Handy–Bessis bounds for the potential 10/r⁶ + 1/r³ + 0.25r + 3r² + r⁴ (three dimensions, ℓ = 1)

A particle in three dimensions has H = ½p² + V(r), with V = 10/r⁶ + 1/r³ + 0.25r + 3r² + r⁴ and ħ = m = 1. Its angular momentum is ℓ = 1. Bound the lowest level of this sector, E₀.

Bounds, including derived ones, are rounded outwards (lower ones down, upper ones up). Widths come from the printed numbers.

The reduced radial function u obeys −0.5u″ + Uu = Eu, with U = 10r⁻⁶ + r⁻³ + r⁻² + 0.25r + 3r² + r⁴, and vanishes at the origin faster than any power. The lowest state has no node, so μₜ = ∫rᵗu dr are the moments of a positive measure. For a test function h, (H − E)h = R with
  R = −0.5h″ + (r⁴ + 3r² + 0.25r + r⁻² + r⁻³ + 10r⁻⁶ − E)h.
At E = E₀, ∫Ru dr = 0. Taking h = rᵗ for any integer t gives
  μₜ₊₄ + 3μₜ₊₂ + 0.25μₜ₊₁ − Eμₜ − 0.5(t + 1)(t − 2)μₜ₋₂ + μₜ₋₃ + 10μₜ₋₆ = 0
With μ₀ = 1, in terms of E, μ₁, μ₋₁, μ₂, μ₋₂, μ₃, μ₋₃, μ₄, μ₋₄ and μ₅,
  μ₋₆ = 0.1E − 0.025μ₁ − 0.3μ₂ − 0.1μ₋₂ − 0.1μ₋₃ − 0.1μ₄
  μ₋₇ = −0.025 − 0.3μ₁ + 0.1Eμ₋₁ − 0.1μ₃ − 0.1μ₋₄
  μ₋₅ = 0.1Eμ₁ − 0.1μ₋₁ − 0.025μ₂ − 0.1μ₋₂ − 0.3μ₃ − 0.1μ₅
  μ₋₈ = (−120 − 4Eμ₁ − 6μ₋₁ − 39μ₂ + 4μ₋₂ + 40Eμ₋₂ + 12μ₃ + 80μ₋₄ + 4μ₅)/400

Their Hankel matrix must be positive, also when weighted by r. Where that fails, some h has R > 0, which the integral above forbids at E₀. At E = 13,
  h = r² − 7.5r + 19.05 − 17r⁻¹ + 5r⁻²
  h″ = 2 − 34r⁻³ + 30r⁻⁴
  R = r⁶ − 7.5r⁵ + 22.05r⁴ − 39.25r³ + 47.275r² + 51.2625r − 236.9 + 215.75r⁻¹ − 53.45r⁻² + 19.05r⁻³ − 17r⁻⁴ − 70r⁻⁵ + 190.5r⁻⁶ − 170r⁻⁷ + 50r⁻⁸
R is positive for r > 0, with minimum 0.040 at r ≈ 1.27. As h > 0 too, the local energy E + R/h exceeds E, and E₀ > 13 (Barta).
At E = 14.5,
  h = r³ − 5r² + 8r − 4.322 + 1.54r⁻¹ − 2r⁻² + r⁻³
  h″ = 6r − 10 + 3.08r⁻³ − 12r⁻⁴ + 12r⁻⁵
  R = r⁷ − 5r⁶ + 11r⁵ − 19.072r⁴ + 9.79r³ + 59.534r² − 113.4605r + 58.054 − 16.83r⁻¹ + 32.928r⁻² − 8.822r⁻³ − 44.46r⁻⁴ + 73r⁻⁵ − 42.22r⁻⁶ + 15.4r⁻⁷ − 20r⁻⁸ + 10r⁻⁹
R is positive for r > 0, with minimum 0.0029 at r ≈ 1.30. Also h > 0, so E₀ > 14.5.
At E = 22,
  h = r³ − 10r² + 39r − 74.85 + 74.1r⁻¹ − 36.3r⁻² + 7r⁻³
  h″ = 6r − 20 + 148.2r⁻³ − 217.8r⁻⁴ + 84r⁻⁵
  R = r⁷ − 10r⁶ + 42r⁵ − 104.6r⁴ + 166.6r³ − 31.1r² − 649.4125r + 1557.325 − 1589.275r⁻¹ + 764.5r⁻² − 218.85r⁻³ + 46.7r⁻⁴ + 318.7r⁻⁵ − 741.5r⁻⁶ + 741r⁻⁷ − 363r⁻⁸ + 70r⁻⁹
R is positive for r > 0, with minimum 0.060 at r ≈ 1.85. Here h changes sign at r ≈ 0.899 and 2.00. Kept only where h < 0, so that hR < 0, the test function is a trial state of energy below E, so E₀ < 22.
At E = 17.5,
  h = r⁴ − 9r³ + 33.5r² − 66.947r + 78.5507 − 55.892r⁻¹ + 23.87r⁻² − 5.7r⁻³ + 0.6r⁻⁴
  h″ = 12r² − 54r + 67 − 111.784r⁻³ + 143.22r⁻⁴ − 68.4r⁻⁵ + 12r⁻⁶
  R = r⁸ − 9r⁷ + 36.5r⁶ − 93.697r⁵ + 159.3007r⁴ − 90.858r³ − 348.46465r² + 1036.834175r − 1325.40025 + 933.5305r⁻¹ − 395.7463r⁻² + 88.4507r⁻³ + 220.868r⁻⁴ − 617.1r⁻⁵ + 774.407r⁻⁶ − 558.32r⁻⁷ + 238.7r⁻⁸ − 57r⁻⁹ + 6r⁻¹⁰
R is positive for r > 0, with minimum 4.0×10⁻⁴ at r ≈ 1.58. Here h changes sign at r ≈ 0.778 and 1.94, so E₀ < 17.5.
The table has the best bounds found as more moments are used, each with an exactly checked h. Diagonalization guides the search for E. The interval's width is relative to the first excitation energy in this sector, E₁ − E₀ ≈ 10.5.

moments | matrix size | E₀ | width | seconds
r⁻⁶ to r⁴ | 6 | ≥ 11.1 | — | 0.02
r⁻⁷ to r⁵ | 7 | ≥ 11.1 | — | 0.02
r⁻⁸ to r⁶ | 8 | ≥ 14.3 | — | 0.03
r⁻⁹ to r⁷ | 9 | [15.1, 20.3] | 0.50 | 0.05
r⁻¹¹ to r⁹ | 11 | [16.49, 17.03] | 0.051 | 0.07
r⁻¹³ to r¹¹ | 13 | [16.586, 16.632] | 0.0044 | 0.1
r⁻¹⁵ to r¹³ | 15 | [16.5998, 16.6041] | 4.1×10⁻⁴ | 0.2
r⁻¹⁷ to r¹⁵ | 17 | [16.60304, 16.60340] | 3.4×10⁻⁵ | 0.2
r⁻²¹ to r¹⁹ | 21 | [16.6032289, 16.6032316] | 2.6×10⁻⁷ | 0.5

With moments from r⁻¹¹ to r⁹: without the matrix weighted by r, only E₀ ≥ 12.6 is found.

Let E* be the lowest level for ℓ = 2. With test functions h,
  R = −0.5h″ + (r⁴ + 3r² + 0.25r + 3r⁻² + r⁻³ + 10r⁻⁶ − E)h
  μₜ₊₄ + 3μₜ₊₂ + 0.25μₜ₊₁ − Eμₜ − 0.5(t + 2)(t − 3)μₜ₋₂ + μₜ₋₃ + 10μₜ₋₆ = 0
  μ₋₆ = 0.1E − 0.025μ₁ − 0.3μ₂ − 0.3μ₋₂ − 0.1μ₋₃ − 0.1μ₄
  μ₋₇ = −0.025 − 0.3μ₁ + 0.1Eμ₋₁ − 0.1μ₃ − 0.2μ₋₃ − 0.1μ₋₄
  μ₋₅ = 0.1Eμ₁ − 0.3μ₋₁ − 0.025μ₂ − 0.1μ₋₂ − 0.3μ₃ − 0.1μ₅
At E = 15,
  h = r² − 6r + 12.46 − 10.3r⁻¹ + 3r⁻²
  h″ = 2 − 20.6r⁻³ + 18r⁻⁴
  R = r⁶ − 6r⁵ + 15.46r⁴ − 28.05r³ + 23.88r² + 62.215r − 178.475 + 138.25r⁻¹ − 13.62r⁻² − 8.14r⁻³ − 0.3r⁻⁴ − 57r⁻⁵ + 124.6r⁻⁶ − 103r⁻⁷ + 30r⁻⁸
R is positive for r > 0, with minimum 0.039 at r ≈ 1.32. Also h > 0, so E* > 15.
At E = 23,
  h = r³ − 10.6r² + 43.2r − 85.1 + 85.1r⁻¹ − 41.7r⁻² + 8r⁻³
  h″ = 6r − 21.2 + 170.2r⁻³ − 250.2r⁻⁴ + 96r⁻⁵
  R = r⁷ − 10.6r⁶ + 46.2r⁵ − 116.65r⁴ + 189.05r³ − 42.4r² − 751.575r + 1833.275 − 1824.725r⁻¹ + 749r⁻² − 88.9r⁻³ − 20.9r⁻⁴ + 366.3r⁻⁵ − 843r⁻⁶ + 851r⁻⁷ − 417r⁻⁸ + 80r⁻⁹
R is positive for r > 0, with minimum 0.037 at r ≈ 1.84. Here h changes sign at r ≈ 0.856 and 1.95, so E* < 23.
Moments from r⁻²¹ to r¹⁹ put E* in [17.7899767, 17.7899798], and E* − E₀ in [1.1867451, 1.1867509].